Counting the levels of a string-breaking potential for charmonium

In the continuum in three dimensions, H = −0.625∇² + V(r), in GeV and GeV⁻¹, for two quarks of mass 1.6, with V(r) = −0.5/r + 2(1 − e^(−0.1r)). For E = 1.5, 1.3 and 1, limit the number N(ℓ) of levels below E with angular momentum ℓ, and the total Σ(2ℓ + 1)N(ℓ).

Limits and their constants are rounded outwards to the digits shown (lower ones down, upper ones up), before being turned into whole counts. The tables' limits and the percentages come from the printed numbers.

In t = ln r, N(ℓ) counts the levels of −d²/dt² − q below −λ², where λ = ℓ + ½ and q = r²(E − V)/0.625. At E = 1.5, q = 0.8r(1 − r + 4r e^(−0.1r)), which peaks at r ≈ 8.7 and vanishes at 14.6. As q ≤ 47.89 ≤ 7.5², only ℓ ≤ 6 can count (Hardy). Each nodal interval needs its own share of ∫q₊^p dt, where q₊ = max(q, 0) (Bargmann for p = 1, otherwise Glaser–Martin–Grosse–Thirring):
∫q₊ dt ≈ 63.600, times 1/2, gives N ≤ 31.81/λ
∫q₊² dt ≈ 2069.8, times 3/16, gives N ≤ 388.1/λ³
∫q₊⁴ dt ≈ 3301700, times 945/8192, gives N ≤ 380900/λ⁷
∫√q₊ dt ≈ 14.412, times 2/π, gives N ≤ 9.18, as V is monotonic (Calogero–Cohn)
Solvable wells in t, with y ∝ r^b, give both limits. Morse's c + A(2y − y²) has ⌈(√A − √(λ² − c))/|b| − ½⌉ levels. Pöschl and Teller's c + Ay/(1 + y)² has ⌈(√(A + b²/4) − 2√(λ² − c))/b − ½⌉ levels. A negative count means none. Interval arithmetic proves:
(a) Aimed at ℓ = 4, y = (r/8.7)^(5/4) allows q ≥ −11.02 + 58(2y − y²), so N ≥ ⌈5.592 − 4√(λ² + 11.02)/5⌉.
(b) Aimed at ℓ = 0, y = (r/8.7)^(3/2) allows q ≥ −0.76 + 46(2y − y²), so N ≥ ⌈4.021 − 2√(λ² + 0.76)/3⌉.
(c) Aimed at ℓ = 4, y = (r/8.1)³ allows q ≤ 9.58 + 160y/(1 + y)², so N ≤ ⌈3.746 − 2√(λ² − 9.58)/3⌉ for λ² > 9.58.
(d) Aimed at ℓ = 0, y = r/8.7 allows q ≤ 48(2y − y²), so N ≤ ⌈6.429 − λ⌉.
The table has the three integral limits that depend on λ, which are to be rounded down, and the lettered ones, which are to be rounded up. Then come the range that all the limits prove, Calogero and Cohn's included, and the true N from a validated node count.
ℓ | p=1 | p=2 | p=4 | (a) | (b) | (c) | (d) | proved | N
0 | 63.7 | 3110 | 48800000 | 2.90 | 3.35 | none | 5.93 | 4–6 | 4
1 | 21.3 | 115 | 22300 | 2.67 | 2.86 | none | 4.93 | 3–5 | 4
2 | 12.8 | 24.9 | 625 | 2.26 | 2.25 | none | 3.93 | 3–4 | 3
3 | 9.09 | 9.06 | 59.3 | 1.73 | 1.61 | 2.66 | 2.93 | 2–3 | 2
4 | 7.07 | 4.26 | 10.2 | 1.11 | 0.96 | 1.57 | 1.93 | 2 | 2
5 | 5.79 | 2.34 | 2.51 | 0.45 | 0.30 | 0.72 | 0.93 | 1 | 1
6 | 4.90 | 1.42 | 0.78 | −0.25 | −0.36 | −0.06 | −0.07 | 0 | 0
The total, 74, is bracketed by 4 + 9 + 15 + 14 + 18 + 11 = 71 and 6 + 15 + 20 + 21 + 18 + 11 = 91. For ℓ ≤ 6, Bargmann alone allows 419, and all the integrals 202. Numerically, as λ rises from ½, N drops at λ ≈ 1.60, 3.19, 4.72 and 6.20. These have Σλ ≈ 15.71 and Σλ³ ≈ 380.0, which are 49% and 98% of their Lieb–Thirring limits, 31.81 and 388.1.

At E = 1.3, q = 0.16r(5 − 7r + 20r e^(−0.1r)), which peaks at r ≈ 6.8 and vanishes at 11.2. As q ≤ 28.62 ≤ 5.5², only ℓ ≤ 4 can count. The integrals are about 37.366, 720.67, 408910 and 11.123, so N ≤ 18.69/λ, 135.2/λ³, 47180/λ⁷ and 7.09.
(a) Aimed at ℓ = 0, y = (r/6.8)^(3/2) allows q ≥ −0.44 + 27(2y − y²), so N ≥ ⌈2.964 − 2√(λ² + 0.44)/3⌉.
(b) Aimed at ℓ = 3, y = (r/6.1)⁴ allows q ≤ 8.44 + 100y/(1 + y)², so N ≤ ⌈2.050 − √(λ² − 8.44)/2⌉ for λ² > 8.44.
(c) Aimed at ℓ = 0, y = r/6.8 allows q ≤ 29(2y − y²), so N ≤ ⌈4.886 − λ⌉.
ℓ | p=1 | p=2 | p=4 | (a) | (b) | (c) | proved | N
0 | 37.4 | 1090 | 6040000 | 2.41 | none | 4.39 | 3–5 | 3
1 | 12.5 | 40.1 | 2770 | 1.87 | none | 3.39 | 2–4 | 2
2 | 7.48 | 8.66 | 77.3 | 1.23 | none | 2.39 | 2–3 | 2
3 | 5.34 | 3.16 | 7.34 | 0.58 | 1.08 | 1.39 | 1–2 | 1
4 | 4.16 | 1.49 | 1.27 | −0.07 | 0.34 | 0.39 | 0–1 | 1
The total, 35, is bracketed by 3 + 6 + 10 + 7 = 26 and 5 + 12 + 15 + 14 + 9 = 55.

At E = 1, q = 0.8r(1 − 2r + 4r e^(−0.1r)), which peaks at r ≈ 4.8 and vanishes at 7.61. As q ≤ 12.61 ≤ 4.5², only ℓ ≤ 3 can count. The integrals are about 16.4823, 138.14, 15103 and 7.5540, so N ≤ 8.242/λ, 25.91/λ³, 1743/λ⁷ and 4.81.
(a) Aimed at ℓ = 0, y = (r/4.8)^(3/2) allows q ≥ −0.09 + 12(2y − y²), so N ≥ ⌈1.809 − 2√(λ² + 0.09)/3⌉.
(b) Aimed at ℓ = 2, y = (r/4.3)⁴ allows q ≤ 4.14 + 39.2y/(1 + y)², so N ≤ ⌈1.144 − √(λ² − 4.14)/2⌉ for λ² > 4.14.
(c) Aimed at ℓ = 0, y = r/4.4 allows q ≤ 13(2y − y²), so N ≤ ⌈3.106 − λ⌉.
ℓ | p=1 | p=2 | p=4 | (a) | (b) | (c) | proved | N
0 | 16.5 | 208 | 224000 | 1.42 | none | 2.61 | 2–3 | 2
1 | 5.50 | 7.68 | 103 | 0.78 | none | 1.61 | 1–2 | 1
2 | 3.30 | 1.66 | 2.86 | 0.13 | 0.42 | 0.61 | 1 | 1
3 | 2.36 | 0.61 | 0.28 | −0.54 | −0.27 | −0.39 | 0 | 0
The total, 10, is bracketed by 2 + 3 + 5 = 10 and 3 + 6 + 5 = 14.

Where the rounded working above lands on a short decimal, the bound is taken one unit further out, to allow for the digits not shown.